Proving Temple's hypothesis for ¹Σg⁺, ³Σu⁺ and ¹Σu⁺ in F₂¹⁶⁺ at R = 1.25 bohr

Two electrons move in the continuum around fixed nuclei: F(1) and F(2) are a distance R apart, where R = 1.25. In atomic units Ĥ = h₁ + h₂ + 1/r₁₂, with h = −∇²/2 − 9/r_F(1) − 9/r_F(2). Energies omit the nuclear repulsion, 81/1.25 = 64.8. The point group is D∞h, of whose rotations about the z axis only multiples of 45° are used to sort the states. In each of the sectors ¹Σg⁺ (totally symmetric), ³Σu⁺ (transforming like z) and ¹Σu⁺, the levels are E₀ ≤ E₁ ≤ …, with each multiplet counted once. How much repulsion must a bound on E₁ keep for Temple's inequality to bound E₀?

Bounds are rounded outwards (lower ones and ρ down, upper ones up). Gaps and widths come from the printed numbers, and the gaps are rounded up.

For a normalized ψ of K symmetrized correlated Gaussians, λ = ⟨Ĥ⟩ is an upper bound and r = (Ĥ − λ)ψ is the residual. If λ < ρ ≤ E₁, then (Ĥ − E₀)(Ĥ − ρ) ≥ 0, which gives Temple's E₀ ≥ λ − ‖r‖²/(ρ − λ). Even with half its kinetic energy, h is certified to stay above −107. So with T the electrons' kinetic energy and any s > 0, Ĥ + c ≥ (T + s)/2 for c = 214 + s/2. Dividing the product by Ĥ + c discounts the residual's short wavelengths, and gives the weighted bound E₀ ≥ λ − μ(ρ + c)/(ρ − λ) for a certified μ ≥ 2⟨r|(T + s)⁻¹|r⟩. Both norms are rounded up far enough to cover the rounding of λ.

The states of h below −10.8 are counted by the eigenvalues above 1 of its Birman–Schwinger kernel. Expanding that in 1300 Sturmians, with a bound on the rest, shows that eigenvalue number 16 is at most 0.955, so there are only 15: 4×σg + 3×σu + 2×πu + πg + δg. Gaussian orbitals |i⟩ approximate those, and πu + πg + 2×σg + 2×σu more, marked °, allow for correlation. Bounds on their residuals prove h ≥ Σ eᵢ|i⟩⟨i| − 10.8(1 − P), where P projects on all 23. These are the main ones used below, with their radius about the centre of charge and their e:

orbital | √⟨r²⟩ | e
1σg | 0.650 | −47.723
1σu | 0.650 | −47.705
2σg | 0.521 | −20.854
3σg | 1.0 | −15.947
3σu | 0.68 | −15.423
4σg | 1.1 | −11.299
4σu° | 0.88 | −5.755
5σu° | 0.86 | −4.855
6σg° | 0.74 | −2.652

Without repulsion a configuration has its bare energy, the sum of its e. A state with an electron outside P is only known to lie above −47.723 − 10.8 = −58.523, a ceiling on every bound from these orbitals. Bazley's projection restores part of the repulsion: by Cauchy–Schwarz, 1/r₁₂ is at least the operator that is (Q r₁₂ Q)⁻¹ on a set Q of configurations and 0 elsewhere, so that replacement lowers every level. A bound is set either by an eigenvalue of the matrix inside Q or by something left outside. Q starts from the lowest two configurations. Each later step adds the lowest one outside if that holds the bound down, and otherwise the one that gains most at that step. The first few give a certificate: with their bare energies D on a diagonal and a rounded matrix M ≥ Q r₁₂ Q, completing squares in D + M⁻¹ − x leaves as many negative ones as there are eigenvalues below x. That is done with the exact M⁻¹ and shown rounded, without terms under 0.0005, and rounding M and x can leave it a little below the table's row for the same configurations. The conclusions use each table's last row, and not these short certificates. Each table also shows how far below λ the two bounds on E₀ fall with that ρ, rounded up.

¹Σg⁺ has 6·7/2 (σg⊗σg) + 5·6/2 (σu⊗σu) + 3·4/2 (πu⊗πu) + 2·3/2 (πg⊗πg) + 1·2/2 (δg⊗δg) = 46 configurations. With K = 64 (5.1 s), λ = −94.618901, ‖r‖² = 42.7, s = 50, c = 239 and μ = 8.76×10⁻⁶.

added to Q | its bare energy | ρ set by | ρ | ρ − λ | Temple gap | weighted gap
nothing |  | (1σu)² | −95.41 | −0.791099 | no bound | no bound
(1σg)² | −47.723 − 47.723 = −95.446 | Q's matrix | −94.12 | 0.498901 | 85.6 | 0.002544
(1σu)² | −47.705 − 47.705 = −95.410 | Q's matrix | −91.32 | 3.298901 | 13.0 | 0.000393
1σg 6σg° | −47.723 − 2.652 = −50.375 | Q's matrix | −91.28 | 3.338901 | 12.8 | 0.000388
1σu 5σu° | −47.705 − 4.855 = −52.560 | Q's matrix | −91.19 | 3.428901 | 12.5 | 0.000378
1σu 3σu | −47.705 − 15.423 = −63.128 | Q's matrix | −91.12 | 3.498901 | 12.3 | 0.000371
1σg 2σg | −47.723 − 20.854 = −68.577 | Q's matrix | −91.03 | 3.588901 | 11.9 | 0.000362
all 46 |  | Q's matrix | −90.60 | 4.018901 | 10.7 | 0.000324

In this order it takes one configuration to lift ρ above λ. For the first three, with x = −91.311:

rows of M | rows of M⁻¹, to four decimals | diagonal of D + M⁻¹ − x
0.754  −0.509  −0.022 | 2.4535  1.6636  0.1425 | −1.6815
−0.509  0.754  −0.039 | 1.6636  2.4575  0.1588 | −1.6415
−0.022  −0.039  0.834 | 0.1425  0.1588  1.2102 | 42.1462

The quadratic form is about 42.146(v₃ + 0.003v₁ + 0.004v₂)² − 1.682(v₁ − 0.989v₂)² + 0.0023v₂². Outside Q nothing is below 1σg 2σg at −68.577, so E₁ ≥ −91.311, against the table's −91.28.

³Σu⁺ has 6·5 (σg⊗σu) + 3·2 (πu⊗πg) = 36 configurations. With K = 64 (5.0 s), λ = −94.6188143, ‖r‖² = 42.7, s = 50, c = 239 and μ = 7.27×10⁻⁶.

added to Q | its bare energy | ρ set by | ρ | ρ − λ | Temple gap | weighted gap
nothing |  | 1σu 2σg | −68.56 | 26.0588143 | 1.64 | 0.0000476
1σg 1σu | −47.723 − 47.705 = −95.428 | 1σu 2σg | −68.56 | 26.0588143 | 1.64 | 0.0000476
1σu 2σg | −47.705 − 20.854 = −68.559 | Q's matrix | −67.28 | 27.3388143 | 1.57 | 0.0000457
1σg 3σu | −47.723 − 15.423 = −63.146 | Q's matrix | −67.20 | 27.4188143 | 1.56 | 0.0000456
1σu 4σg | −47.705 − 11.299 = −59.004 | Q's matrix | −67.18 | 27.4388143 | 1.56 | 0.0000456
1σg 4σu° | −47.723 − 5.755 = −53.478 | Q's matrix | −67.18 | 27.4388143 | 1.56 | 0.0000456
1σu 6σg° | −47.705 − 2.652 = −50.357 | Q's matrix | −67.17 | 27.4488143 | 1.56 | 0.0000456
all 36 |  | Q's matrix | −67.12 | 27.4988143 | 1.56 | 0.0000455

Dropping the repulsion already gives ρ > λ. For the first three, with x = −67.194:

rows of M | rows of M⁻¹, to four decimals | diagonal of D + M⁻¹ − x
1.263  −0.061  0.064 | 0.7964  0.0479  −0.0464 | −27.4376
−0.061  0.785  −0.237 | 0.0479  1.3933  0.3831 | 0.0283
0.064  −0.237  0.854 | −0.0464  0.3831  1.2807 | 5.3287

The quadratic form is about −27.438(v₁ − 0.002v₂ + 0.002v₃)² + 5.329(v₃ + 0.072v₂)² + 0.0008v₂². Outside Q nothing is below 1σu 3σg at −63.652, so E₁ ≥ −67.194.

¹Σu⁺ has 6·5 (σg⊗σu) + 3·2 (πu⊗πg) = 36 configurations. With K = 128 (16 s), λ = −89.9602438, ‖r‖² = 30.2, s = 50, c = 239 and μ = 3.59×10⁻⁶.

added to Q | its bare energy | ρ set by | ρ | ρ − λ | Temple gap | weighted gap
nothing |  | 1σu 2σg | −68.56 | 21.4002438 | 1.42 | 0.0000286
1σg 1σu | −47.723 − 47.705 = −95.428 | 1σu 2σg | −68.56 | 21.4002438 | 1.42 | 0.0000286
1σu 2σg | −47.705 − 20.854 = −68.559 | Q's matrix | −67.25 | 22.7102438 | 1.33 | 0.0000272
1σg 3σu | −47.723 − 15.423 = −63.146 | Q's matrix | −67.14 | 22.8202438 | 1.33 | 0.0000271
1σu 4σg | −47.705 − 11.299 = −59.004 | Q's matrix | −67.13 | 22.8302438 | 1.33 | 0.0000271
1σg 4σu° | −47.723 − 5.755 = −53.478 | Q's matrix | −67.11 | 22.8502438 | 1.33 | 0.0000271
1σu 6σg° | −47.705 − 2.652 = −50.357 | Q's matrix | −67.10 | 22.8602438 | 1.33 | 0.0000270
all 36 |  | Q's matrix | −67.03 | 22.9302438 | 1.32 | 0.0000270

Dropping the repulsion already gives ρ > λ. For the first three, with x = −67.139:

rows of M | rows of M⁻¹, to four decimals | diagonal of D + M⁻¹ − x
0.244  −0.038  −0.035 | 4.1811  0.2904  0.2612 | −24.1079
−0.038  0.771  −0.249 | 0.2904  1.4551  0.4450 | 0.0351
−0.035  −0.249  0.837 | 0.2612  0.4450  1.3381 | 5.3311

The quadratic form is about −24.108(v₁ − 0.012v₂ − 0.011v₃)² + 5.334(v₃ + 0.084v₂)² + 0.0009v₂². Outside Q nothing is below 1σu 3σg at −63.652, so E₁ ≥ −67.139.

Below, E₀ is enclosed by λ and the smallest gap. Separate Ritz calculations bound E₁ from above. The width of E₀'s enclosure is given relative to the ionization energy (the ion's ground energy, from a separate trial function, less this level's upper bound: −47.721 + 94.618 = 46.897 for ¹Σg⁺, −47.721 + 94.618 = 46.897 for ³Σu⁺, −47.721 + 89.960 = 42.239 for ¹Σu⁺).

sector | leading configurations of E₀ → E₁ (uncertified) | E₀ | width | E₁ | E₁ − E₀
¹Σg⁺ | (1σg)² (50%) → (1σu)² (50%) | [−94.619225, −94.618901] | 0.00069% | [−90.6, −89.937] | [4.018, 4.683]
³Σu⁺ | 1σg 1σu (over 99%) → 1σu 2σg (99%) | [−94.6188598, −94.6188143] | 0.000097% | [−67.12, −67.089] | [27.498, 27.530]
¹Σu⁺ | 1σg 1σu (over 99%) → 1σu 2σg (98%) | [−89.9602708, −89.9602438] | 0.000064% | [−67.03, −66.962] | [22.930, 22.999]

The second Ritz value of ψ's Gaussians, −89.844 in ¹Σg⁺, −66.284 in ³Σu⁺ and −66.445 in ¹Σu⁺, is above E₁ and would be a false ρ. The lowest triplet is ³Σu⁺, as the same methods give ³Σg⁺ ≥ −67.141, ³Πu ≥ −64.390, ³Πg ≥ −64.369 and at least −58.523 in every other sector.